How much frustration a ferromagnet on a six-coordinated hexagonal net survives, J = (−0.25, J₂, −1)

Spins 1/2 sit on an infinite six-coordinated hexagonal net. Its 3D cell has six sites (A1 to A6), and A6(1,0,0) is A6 shifted by (1,0,0) cells. Each cell's 18 bonds form three symmetry classes:
class 1, J₁ = −0.25: A1–A6(1,0,0), A1–A6(1,0,−1), A2–A5(0,−1,0), A2–A5(0,−1,−1), A3–A4, A3–A4(0,0,1) (making chains)
class 2, J₂ > 0: A1–A2, A1–A3(0,0,−1), A2–A3, A4–A5(0,0,−1), A4–A6, A5–A6 (making chains)
class 3, J₃ = −1: A1–A2(0,0,−1), A1–A3, A2–A3(0,0,−1), A4–A5, A4–A6(0,0,−1), A5–A6(0,0,1) (making chains)
H = Σ J Sᵢ·Sⱼ counts each bond once, with ħ = 1. Bound J₂*, the largest J₂ at which the fully polarized state is a ground state.

Bounds are rounded outwards (lower ones down, upper ones up). Gaps and percentages come from the printed bounds.

Let p₁, p₂, p₃ average the singlet projector Π = 1/4 − S·S by class. A cell's energy exceeds the polarized state's by 1.5 p₁ − 6J₂p₂ + 6p₃. Three spins obey aΠ₁₂ + bΠ₂₃ ≥ Π₁₃/(1/a + 1/b) for a, b > 0, like conductances in series. The path A1–A6(1,0,0)–A1(0,0,1)–A2 spans a class-2 bond. Sharing each ferromagnetic coupling among that path's symmetry copies gives 1/8 to each of its two class-1 bonds and 1 to its one class-3 bond. So J₂* ≥ 1/(2 × 8 + 1) = 1/17.

To test a magnon, tilt the spins by small angles proportional to u = −1, 1, −1, 0, 0, 0 on A1, A2, A3, A4, A5, A6, changing sign with each step along the third axis. A bond's Π is then proportional to (Δu)², and by class Σ(Δu)² is 6 × 1² = 6, 3 × 2² = 12 and 0. So J₂* ≤ (0.25 × 6)/12 = 1/8 = 0.125.

Each of these optimized states lies below the polarized one for J₂ over its entry, by interval arithmetic.
state | J₂* ≤
one magnon, with Bloch phases (0°, 0°, 164°) per cell | 0.117
twelve unentangled spins, repeated by (1,0,0) (0,1,0) (0,0,2), with p₂ = 0.50 | 0.126
two 12-site clusters, repeated by (1,1,−2) (1,0,0) (0,1,2), with p₂ = 0.57 | 0.117
two 12-site clusters joined by three 4-site gates, repeated by (1,0,0) (0,1,1) (0,0,4), with p₂ = 0.59 | 0.115
A search for compact bound states of two, three or four magnons found none that beats one magnon.

Spread the coefficients of 1.5 p₁ − 6J₂p₂ + 6p₃ over a cluster to make an operator W, perhaps with added terms whose weights cancel over equivalent places. If W ≥ 0, then summing its symmetry copies shows that no state lies below the polarized one, so J₂* ≥ J₂. Here are six of 50 clusters tried with tuned weights, each the best trade-off of bound and simplicity in its size range, except V, picked as a weaker contrast:
I, A1 with two of its six neighbours and two further sites: A1, A6(1,0,0), A6(1,0,−1), A4(1,0,0), A5(1,0,−1)
II, A1 with four of its six neighbours and two further sites: A1, A3, A2(0,0,−1), A6(1,0,0), A6(1,0,−1), A4(1,0,0), A5(1,0,−1)
III, A1 with its six neighbours and four further sites: A1, A2, A3(0,0,−1), A3, A2(0,0,−1), A6(1,0,0), A6(1,0,−1), A1(0,0,1), A1(0,0,−1), A4(1,0,0), A5(1,0,−1)
IV, A1 with its six neighbours and six further sites: A1, A2, A3(0,0,−1), A3, A2(0,0,−1), A6(1,0,0), A6(1,0,−1), A1(0,0,1), A1(0,0,−1), A4(1,0,0), A5(1,0,−1), A4(1,0,1), A5(1,0,−2)
V, a class-3 bond with seven of its nine neighbours and four further sites: A1, A2(0,0,−1), A3(0,0,−1), A2, A1(0,0,−1), A3, A3(0,0,−2), A5(0,−1,−1), A6(1,0,−1), A1(0,0,1), A2(0,0,−2), A2(0,0,1), A1(0,0,−2)
VI, a class-1 bond with its ten neighbours and two further sites: A1, A6(1,0,0), A1(0,0,1), A6(1,0,−1), A2, A4(1,0,0), A3, A5(1,0,−1), A3(0,0,−1), A5(1,0,0), A2(0,0,−1), A4(1,0,1), A1(0,0,−1), A6(1,0,1)
The table has the best J₂ at which a search by Newton's method certified each, to 0.001, with the number of free weights in brackets.
cluster | sites | equal weights | tuned weights | added pair terms | added four-site terms | gap relative to 0.115 | seconds
I | 5 | 0.056 | 0.062 (1) | none free | none free | 46% | 0.2
II | 7 | 0.050 | 0.062 (2) | 0.062 (3) | none free | 46% | 0.2
III | 11 | 0.078 | 0.083 (8) | 0.086 (16) | not run | 25% | 3
IV | 13 | 0.074 | 0.085 (9) | 0.090 (24) | not run | 22% | 11
V | 13 | 0.052 | 0.062 (9) | 0.062 (25) | not run | 46% | 18
VI | 14 | 0.072 | 0.086 (11) | 0.090 (29) | not run | 22% | 31

At J₂ = 0.086, number the sites of VI from 1 to 14 and share out these weights evenly:
Π, class 1, total 1.5: 0.46 over 1–2; 0.76 over 1–4, 2–3; 0.28 over 3–14, 4–13
Π, class 2, total −0.516: −0.21 over 1–5, 2–6; −0.15 over 1–9, 2–10; −0.06 over 3–7, 4–8; −0.03 over 5–7, 6–8; −0.02 over 9–11, 10–12; −0.046 over 11–13, 12–14
Π, class 3, total 6: 0.91 over 1–7, 2–8; 0.75 over 1–11, 2–12; 2.12 over 3–5, 4–6; 1.02 over 5–9, 6–10; 1.2 over 9–13, 10–14
Interval Cholesky factorization proves W ≥ 0.0029 outside the polarized multiplet, where it vanishes, so J₂* ≥ 0.086.

The best lower bound is the table's entry for IV with added pair terms, whose certificate isn't printed. So 0.090 ≤ J₂* ≤ 0.115. Cluster IV closes 55% of the distance from 1/17 to 0.115.